Order of two Bloch levels at Γ in a tetragonal lattice with space group P4̄2₁c

A particle in the infinite continuum has H = −∇² + V, with

V = −0.4 C₁ + 0.3 C₂ + 0.4 C₃
C₁ = cos x cos z + cos y cos z
C₂ = cos x sin 2z − cos y sin 2z
C₃ = sin 2x sin y sin z + sin x sin 2y sin z

The coordinates are the phases bᵢ·r of the cell's reciprocal basis, so ∇² = ∂x² + ∂y² + 0.75∂z², with energies in units of ħ²b₁²/2m. Reciprocal vectors G = (h, j, l) have integer entries, and |G|² = h² + j² + 0.75l².

At Bloch vector k = (0, 0, 0), sector A is even under (x, y, z) → (−x + π, y + π, −z + π), and odd under (−y + π, −x + π, z + π). Sector B is odd under (−y + π, −x + π, z + π) and (−x + π, y + π, −z + π). Bound their lowest levels, E_A and E_B, and Δ = E_B − E_A.

Bounds are rounded outwards (lower ones down, upper ones up), and each term in a sum's upper bound is rounded up. Percentages, and bounds on Δ for this V, come from the printed numbers.

Term by term V ≥ −(0.4×2 + 0.3×2 + 0.4×2) = −2.2, and subdividing the cell proves V ≥ v = −0.841.

Sector A has symmetrized waves of kinetic energy 0.75, 1.75, 2.75, …, of which six are needed.

function | kinetic energy t | mean square
f₁ = sin z | 0.75 | 1/2
f₂ = cos x cos z − cos y cos z | 1.75 | 1/2
f₃ = cos x sin 2z + cos y sin 2z | 4 | 1/2
f₄ = sin 2x sin y + sin x sin 2y | 5 | 1/2
f₅ = cos x cos 3z − cos y cos 3z | 7.75 | 1/2
f₆ = sin 2x sin y cos 2z + sin x sin 2y cos 2z | 8 | 1/4

C₁f₁ = (1/2) f₃
C₂f₁ = (1/2) f₂ − (1/2) f₅
C₃f₁ = (1/2) f₄ − (1/2) f₆
Vf₁ = 0.15 f₂ − 0.2 f₃ + 0.2 f₄ − 0.15 f₅ − 0.2 f₆

So f₁ has energy θ = 0.75, and squared couplings (after normalization) w₂ = 0.15² = 0.0225, w₃ = 0.2² = 0.04, w₄ = 0.2² = 0.04, w₅ = 0.15² = 0.0225 and w₆ = 0.2²/2 = 0.02. W = V − v is nonnegative with mean 0.841 in f₁, so Cauchy–Schwarz gives W ≥ |Wf₁⟩⟨Wf₁|/⟨f₁, Wf₁⟩ (Aronszajn). This rank-one term lifts the lowest level of −∇² + v from −0.091 to at least E, for any E between that and the next level, 0.909, at which Σ w/(t + v − E) ≤ 0.841²/(E + 0.091) − 0.841. At E = 0.64 the left side is 0.0225/0.269 + 0.04/2.519 + 0.04/3.519 + 0.0225/6.269 + 0.02/6.519 ≤ 0.084 + 0.016 + 0.012 + 0.004 + 0.004 = 0.120 and the right is at least 0.126, so E_A ≥ 0.64. V averages 0 in f₂, so f₁ + u f₂ has energy (0.75 + 0.3 u + 1.75 u²)/(1 + u²), and u = −0.15 gives E_A ≤ 0.73.

Sector B starts at t = 0.75, 1, 1.75, …, of which six are needed.

function | t | mean square
g₁ = cos z | 0.75 | 1/2
g₂ = cos x + cos y | 1 | 1
g₃ = cos x sin z − cos y sin z | 1.75 | 1/2
g₄ = cos x cos 2z + cos y cos 2z | 4 | 1/2
g₅ = cos x sin 3z − cos y sin 3z | 7.75 | 1/2
g₆ = sin 2x sin y sin 2z + sin x sin 2y sin 2z | 8 | 1/4

C₁g₁ = (1/2) g₂ + (1/2) g₄
C₂g₁ = (1/2) g₃ + (1/2) g₅
C₃g₁ = (1/2) g₆
Vg₁ = −0.2 g₂ + 0.15 g₃ − 0.2 g₄ + 0.15 g₅ + 0.2 g₆

Here θ = 0.75, and w₂ = 0.2²×2 = 0.08, w₃ = 0.15² = 0.0225, w₄ = 0.2² = 0.04, w₅ = 0.15² = 0.0225 and w₆ = 0.2²/2 = 0.02. Now W has mean 0.841, and E = 0.12 lies between −0.091 and 0.159. The sum is 0.08/0.039 + 0.0225/0.789 + 0.04/3.039 + 0.0225/6.789 + 0.02/7.039 ≤ 2.052 + 0.029 + 0.014 + 0.004 + 0.003 = 2.102, against 0.841²/0.211 − 0.841 ≥ 2.511, so E_B ≥ 0.12. V averages 0 in g₂, so g₁ + u g₂ has energy (0.75 − 0.8 u + 2 u²)/(1 + 2 u²), and u = 0.46 gives E_B ≤ 0.57.

So far −0.61 ≤ Δ ≤ −0.07, which already puts B lower. Now let P project on a sector's n functions of least kinetic energy, listed above or not. Ritz's upper bound ignores the rest. Schur's lower bound keeps the couplings to them, but lowers V to −0.841 among them. Aronszajn's lowers W = V + 0.841 ≥ 0 to WP(PWP)⁻¹PW, and also bounds the second level, which Temple's inequality needs.

sector | n | Ritz (upper) | Schur | Aronszajn | Temple | (upper − best lower)/splitting | time
A | 1 | 0.75 | 0.63 | 0.64 | 0.18 | 62% | 4 ms
A | 4 | 0.728 | 0.693 | 0.695 | 0.606 | 19% | 5 ms
A | 10 | 0.7066 | 0.6996 | 0.6997 | 0.6637 | 3.9% | 6 ms
A | 24 | 0.700565 | 0.700521 | 0.700521 | 0.700011 | 0.025% | 8 ms
A | 55 | 0.7005261 | 0.7005238 | 0.7005238 | 0.7004831 | 0.0013% | 14 ms
B | 1 | 0.75 | 0.03 | 0.12 | no bound | 358% | 4 ms
B | 3 | 0.553 | 0.514 | 0.518 | 0.357 | 20% | 4 ms
B | 7 | 0.5303 | 0.5238 | 0.5239 | 0.4568 | 3.6% | 4 ms
B | 19 | 0.52479 | 0.52443 | 0.52443 | 0.51908 | 0.20% | 6 ms
B | 43 | 0.5244662 | 0.5244638 | 0.5244639 | 0.5243916 | 0.0013% | 9 ms

Hence −0.1760622 ≤ Δ ≤ −0.1760576, and B is lower. Among all the levels at this k (uncertified), E_A is band 3 and E_B is band 2.

First-order perturbation theory gives Δ = 0, missing the splitting. Second order gives 0.75 − 0.0225/1 − 0.04/3.25 − 0.04/4.25 − 0.0225/7 − 0.02/7.25 ≈ 0.69981 for A, which is provably too low, by about 0.41% of |Δ|. For B it gives 0.75 − 0.08/0.25 − 0.0225/1 − 0.04/3.25 − 0.0225/7 − 0.02/7.25 ≈ 0.38922, which is provably too low, by about 77% of |Δ|.

With λV in place of V, the two unrounded second-order sums predict Δ ≈ −0.31059 λ².

λ | predicted | certified Δ
−1 | −0.311 | [−0.177, −0.176]
0.25 | −0.0194 | [−0.0181, −0.0180]
0.5 | −0.0776 | [−0.0618, −0.0617]
1 | −0.311 | [−0.177, −0.176]
2 | −1.24 | [−0.415, −0.414]
4 | −4.97 | [−0.835, −0.834]